Order of two Bloch levels at K in a hexagonal lattice with space group P6₃/mcm

A particle in the infinite continuum has H = −∇² + V, with

V = −0.5 C₁ + 0.2 C₂
C₁ = cos x + cos y + cos(x − y)
C₂ = [sin(2x − y) − sin(x − 2y) − sin(x + y)] sin z

The coordinates are the phases bᵢ·r of the cell's reciprocal basis, so ∇² = ∂x² + ∂x∂y + ∂y² + 0.5∂z², with energies in units of ħ²b₁²/2m. Reciprocal vectors G = (h, j, l) have integer entries, and |G|² = h² + hj + j² + 0.5l².

At Bloch vectors ±k, with k = (1/3, 1/3, 0), sector A is even under (x, y, z) → (−x, −x + y, z) and (−x, −x + y, −z + π), and odd under (−x + y, y, z + π). Sector B is even under (x, y, −z + π), and odd under (−x + y, y, z + π) and (x − y, −y, z). Bound their lowest levels, E_A and E_B, and Δ = E_B − E_A.

Bounds are rounded outwards (lower ones down, upper ones up), and each term in a sum's upper bound is rounded up. Percentages, and bounds on Δ for this V, come from the printed numbers.

Term by term V ≥ −(0.5×3 + 0.2×3) = −2.1, and subdividing the cell proves V ≥ v = −1.51.

Sector A has symmetrized waves of kinetic energy 1/3, 5/6, 4/3, …, of which seven are needed.

function | kinetic energy t | mean square
f₁ = sin(2x/3 − y/3) − sin(x/3 − 2y/3) − sin(x/3 + y/3) | 1/3 | 3/2
f₂ = sin(4x/3 − 2y/3) − sin(2x/3 − 4y/3) − sin(2x/3 + 2y/3) | 4/3 | 3/2
f₃ = [cos(4x/3 − 2y/3) + cos(2x/3 − 4y/3) + cos(2x/3 + 2y/3)] sin z | 11/6 | 3/4
f₄ = sin(5x/3 − 4y/3) + sin(5x/3 − y/3) − sin(4x/3 − 5y/3) − sin(4x/3 + y/3) − sin(x/3 − 5y/3) − sin(x/3 + 4y/3) | 7/3 | 3
f₅ = [cos(5x/3 − 4y/3) + cos(5x/3 − y/3) + cos(4x/3 − 5y/3) + cos(4x/3 + y/3) + cos(x/3 − 5y/3) + cos(x/3 + 4y/3)] sin z | 17/6 | 3/2
f₆ = [cos(7x/3 − 5y/3) + cos(7x/3 − 2y/3) + cos(5x/3 − 7y/3) + cos(5x/3 + 2y/3) + cos(2x/3 − 7y/3) + cos(2x/3 + 5y/3)] sin z | 29/6 | 3/2
f₇ = [cos(8x/3 − 4y/3) + cos(4x/3 − 8y/3) + cos(4x/3 + 4y/3)] sin z | 35/6 | 3/4

C₁f₁ = f₁ − f₂ + (1/2) f₄
C₂f₁ = (1/2) f₃ − (1/2) f₅ + (1/2) f₆ − (1/2) f₇
Vf₁ = −0.5 f₁ + 0.5 f₂ + 0.1 f₃ − 0.25 f₄ − 0.1 f₅ + 0.1 f₆ − 0.1 f₇

So f₁ has energy θ = 1/3 − 0.5 = −1/6, and squared couplings (after normalization) w₂ = 0.5² = 0.25, w₃ = 0.1²/2 = 0.005, w₄ = 0.25²×2 = 0.125, w₅ = 0.1² = 0.01, w₆ = 0.1² = 0.01 and w₇ = 0.1²/2 = 0.005. Orthogonal to f₁, H ≥ t + v ≥ 5/6 − 1.51 = −203/300. By the Schur complement, any E below −203/300 with Σ w/(t + v − E) ≤ θ − E is a lower bound. At E = −0.73 the sum is 0.25/(83/150) + 0.005/(79/75) + 0.125/(233/150) + 0.01/(154/75) + 0.01/(304/75) + 0.005/(379/75) ≤ 0.452 + 0.005 + 0.081 + 0.005 + 0.003 + 0.001 = 0.547, and θ − E = 169/300, so E_A ≥ −0.73. Temple's inequality gives nothing from f₁, since −203/300, the bound on the sector's second level, doesn't exceed θ. V averages 0 in f₂, so f₁ + u f₂ has energy (−1/6 + u + (4/3) u²)/(1 + u²), and u = −0.3 gives E_A ≤ −0.31.

Sector B starts at t = 1/3, 5/6, 4/3, …, of which ten are needed.

function | t | mean square
g₁ = cos(x/3 − 2y/3) − cos(x/3 + y/3) | 1/3 | 1
g₂ = cos(2x/3 − 4y/3) − cos(2x/3 + 2y/3) | 4/3 | 1
g₃ = sin(2x/3 − 4y/3) sin z − sin(2x/3 + 2y/3) sin z | 11/6 | 1/2
g₄ = cos(4x/3 − 5y/3) − cos(4x/3 + y/3) | 7/3 | 1
g₅ = cos(x/3 − 5y/3) − cos(x/3 + 4y/3) | 7/3 | 1
g₆ = sin(5x/3 − 4y/3) sin z − sin(5x/3 − y/3) sin z | 17/6 | 1/2
g₇ = sin(4x/3 − 5y/3) sin z − sin(4x/3 + y/3) sin z | 17/6 | 1/2
g₈ = sin(7x/3 − 5y/3) sin z − sin(7x/3 − 2y/3) sin z | 29/6 | 1/2
g₉ = sin(2x/3 − 7y/3) sin z − sin(2x/3 + 5y/3) sin z | 29/6 | 1/2
g₁₀ = sin(4x/3 − 8y/3) sin z − sin(4x/3 + 4y/3) sin z | 35/6 | 1/2

C₁g₁ = −(1/2) g₁ − (1/2) g₂ + (1/2) g₄ + (1/2) g₅
C₂g₁ = −(1/2) g₃ − (1/2) g₆ + (1/2) g₇ + (1/2) g₈ + (1/2) g₉ − (1/2) g₁₀
Vg₁ = 0.25 g₁ + 0.25 g₂ − 0.1 g₃ − 0.25 g₄ − 0.25 g₅ − 0.1 g₆ + 0.1 g₇ + 0.1 g₈ + 0.1 g₉ − 0.1 g₁₀

Here θ = 1/3 + 0.25 = 7/12, and w₂ = 0.25² = 0.0625, w₃ = 0.1²/2 = 0.005, w₄ = 0.25² = 0.0625, w₅ = 0.25² = 0.0625, w₆ = 0.1²/2 = 0.005, w₇ = 0.1²/2 = 0.005, w₈ = 0.1²/2 = 0.005, w₉ = 0.1²/2 = 0.005 and w₁₀ = 0.1²/2 = 0.005. E must stay below 5/6 − 1.51 = −203/300. At E = −0.68 the sum is 0.0625/(151/300) + 0.005/(301/300) + 0.125/(451/300) + 0.01/(601/300) + 0.01/(1201/300) + 0.005/(1501/300) ≤ 0.125 + 0.005 + 0.084 + 0.005 + 0.003 + 0.001 = 0.223, and θ − E = 379/300, so E_B ≥ −0.68. Temple fails, as −203/300 ≤ θ. V averages 0 in g₂, so g₁ + u g₂ has energy (7/12 + 0.5 u + (4/3) u²)/(1 + u²), and u = −0.3 gives E_B ≤ 0.51.

So far −0.37 ≤ Δ ≤ 1.24, which leaves the order open. Now let P project on a sector's n functions of least kinetic energy, listed above or not. Ritz's upper bound ignores the rest. Schur's lower bound keeps the couplings to them, but lowers V to −1.51 among them. Aronszajn's lowers W = V + 1.51 ≥ 0 to WP(PWP)⁻¹PW, and also bounds the second level, which Temple's inequality needs.

sector | n | Ritz (upper) | Schur | Aronszajn | Temple | (upper − best lower)/splitting | time
A | 1 | −0.16 | −0.73 | −0.68 | no bound | 65% | 4 ms
A | 3 | −0.31 | −0.49 | −0.45 | −1.29 | 18% | 4 ms
A | 7 | −0.399 | −0.412 | −0.411 | −0.487 | 1.5% | 5 ms
A | 17 | −0.40796 | −0.40825 | −0.40824 | −0.41213 | 0.035% | 5 ms
A | 38 | −0.4081955 | −0.4081976 | −0.4081976 | −0.4082510 | 0.00026% | 7 ms
B | 1 | 0.59 | −0.68 | −0.68 | no bound | 159% | 4 ms
B | 3 | 0.51 | 0.17 | 0.22 | no bound | 36% | 3 ms
B | 8 | 0.409 | 0.371 | 0.374 | 0.211 | 4.4% | 4 ms
B | 18 | 0.3954 | 0.3874 | 0.3877 | 0.3367 | 0.96% | 4 ms
B | 43 | 0.39002 | 0.38978 | 0.38979 | 0.38622 | 0.029% | 7 ms
B | 99 | 0.3898226 | 0.3898204 | 0.3898204 | 0.3897620 | 0.00028% | 20 ms

Hence 0.7980159 ≤ Δ ≤ 0.7980202, and A is lower. Among all the levels at this k (uncertified), E_A is band 1 and E_B is shared by bands 4 and 5.

First-order perturbation theory gives Δ = 0.75. Second order gives −1/6 − 0.25/1 − 0.005/1.5 − 0.125/2 − 0.01/2.5 − 0.01/4.5 − 0.005/5.5 ≈ −0.490 for A, which is provably too low, by about 10% of |Δ|. For B it gives 7/12 − 0.0625/1 − 0.005/1.5 − 0.125/2 − 0.01/2.5 − 0.01/4.5 − 0.005/5.5 ≈ 0.448, which is provably too high, by about 7.3% of |Δ|.

By Hellmann–Feynman, ⟨C⟩ is a level's slope in that term's amplitude. The means in the converged states are uncertified, and the last column is proved.

term | mean in f₁ | in state A | in g₁ | in state B | Δ without the term
C₁ | 1 | 1.81 | −1/2 | 0.32 | [−0.000001, 0.000001]
C₂ | 0 | −0.04 | 0 | −0.14 | [0.807, 0.808]